Casimir bounds for Ni₁₆ as a Möbius ladder with 8 rungs

All 16 sites are Ni²⁺ (s = 1). H = Σ J Sᵢ·Sⱼ over 24 bonds (model values, cm⁻¹):
J = 4 on 1–2, 1–16, 2–3, 3–4, 4–5, 5–6, 6–7, 7–8, 8–9, 9–10, 10–11, 11–12, 12–13, 13–14, 14–15, 15–16
J = −4 on 1–9, 2–10, 3–11, 4–12, 5–13, 6–14, 7–15, 8–16
Bound E₀, the lowest of its 4.3×10⁷ energies, by splitting H into solvable pieces.

Bounds are rounded outwards (lower ones down, upper ones up). Gaps, the slack and its shares come from the printed numbers.

If H is a sum of pieces, E₀ is at least the sum of their lowest eigenvalues. S(A) sums the spins on the sites A, so S(A)² = Σ s(s+1) + 2Σ Sᵢ·Sⱼ. Two such spins of sizes a and b, coupled to c (written a ⊗ b → c), have S(A)·S(B) = [c(c+1) − a(a+1) − b(b+1)]/2. Images are under the 32 symmetries generated by (2 16)(3 15)(4 14)(5 13)(6 12)(7 11)(8 10) and (1 2 3 4 5 6 7 8 9 10 11 12 13 14 15 16).

Minimizing each bond, E₀ ≥ −16×4×1×(1 + 1) − 8×4×1×1 = −160. That would need S₁·S(2,16) = −2×2 = −4, below its minimum −3.

A star is a site with some of its neighbours. A linear program shares the couplings among stars:
  2 S₁·S(2,16) ≥ −2×1×(2 + 1) = −6 [16 images]
  −4 S₁·S₉ ≥ −4×1×1 = −4; likewise S₂·S₁₀, S₃·S₁₁, S₄·S₁₂, S₅·S₁₃, S₆·S₁₄, S₇·S₁₅ and S₈·S₁₆
Pairs in several pieces get their full J: 2×2 = 4 on 1–2 (and pairs equivalent by symmetry). So E₀ ≥ −16×6 − 8×4 = −128. Bicliques such as S(1,8)·S(9,16) gain nothing.

Any state's mean energy bounds E₀ from above. A collinear state with 2, 4, 6, 8, 10, 12, 14, 16 down satisfies every bond and gives −24×4 = −96. In a coupled state Sᵢ acts as gᵢS(A) (projection theorem), with g = 1 at first. Joining A to B adds the energy K times the product S(A)·S(B), where K = Σ J gᵢgⱼ over the bonds between them:
  Align S(1,3,9,11) to 4: g = 1/4, inner bonds −2×4×1 = −8.
  Align S(2,10) to 2: g = 1/2, inner bonds −4×1 = −4.
  Align S(4,6,12,14) to 4: g = 1/4, inner bonds −2×4×1 = −8.
  Align S(5,13) to 2: g = 1/2, inner bonds −4×1 = −4.
  Align S(7,15) to 2: g = 1/2, inner bonds −4×1 = −4.
  Align S(8,16) to 2: g = 1/2, inner bonds −4×1 = −4.
  S(4,6,12,14) with S(5,13), 4 ⊗ 2 → 2: product (6 − 20 − 6)/2 = −10, K = 4×4×(1/4)×(1/2) = 2, energy −20; g scales by (20 − 10)/6 = 5/3 and −2/3.
  S(4,5,6,12,13,14) with S(8,16), 2 ⊗ 2 → 4: product (20 − 6 − 6)/2 = 4, K = 0, energy 0; g scales by 1/2 and 1/2.
  S(4,5,6,8,12,13,14,16) with S(7,15), 4 ⊗ 2 → 2: product (6 − 20 − 6)/2 = −10, K = 2×4×(5/24)×(1/2) + 2×4×(1/4)×(1/2) = 11/6, energy −55/3; g scales by (20 − 10)/6 = 5/3 and −2/3.
  S(2,10) with S(4…8,12…16), 2 ⊗ 2 → 4: product (20 − 6 − 6)/2 = 4, K = 0, energy 0; g scales by 1/2 and 1/2.
  S(1,3,9,11) with S(2,4…8,10,12…16), 4 ⊗ 4 → 0: product (0 − 20 − 20)/2 = −20, K = 4×4×(1/4)×(1/4) + 2×4×(5/24)×(1/4) + 2×4×(25/144)×(1/4) = 127/72, energy −635/18.
So E₀ ≤ −2×8 − 4×4 − 20 − 55/3 − 635/18 = −1901/18, with S = 0.

method | certified E₀ | relative gap to −114.21
24 bonds | ≥ −160.00 | 40%
+ 64 stars | ≥ −128.00 | 12%
+ 8 bicliques | ≥ −128.00 | 12%
+ mixtures of S(A)², S(B)², S(A)·S(B) on pairs, ≤ 6 connected sites, stars or bicliques (<0.1 s) | ≥ −128.00 | 12%
SDP, ⟨O†O⟩ ≥ 0 for O linear in the spins (8 moments, <0.1 s) | ≥ −192.01 | 68%
SDP, O quadratic (284 moments, 0.4 s) | ≥ −115.28 | 0.94%
collinear | ≤ −96.00 | 16%
coupled | ≤ −105.61 | 7.5%
matrix-product state (80 multiplets kept, S = 0, 1 s) | ≤ −114.21 | 0

Uncertified ⟨Sᵢ·Sⱼ⟩, averaged over images, in the matrix-product state (coupled state in brackets): −1.329 (−1.150) on 1–2, 0.911 (1.000) on 1–9. The last split's slack, −114.21 + 128 = 13.79, divides among its pieces by how far their means in that state (from unrounded correlations) exceed their minima:
piece | mean | minimum | share with images
2 S₁·S(2,16) | −5.317 | −6 | 79%
−4 S₁·S₉ | −3.64 | −4 | 21%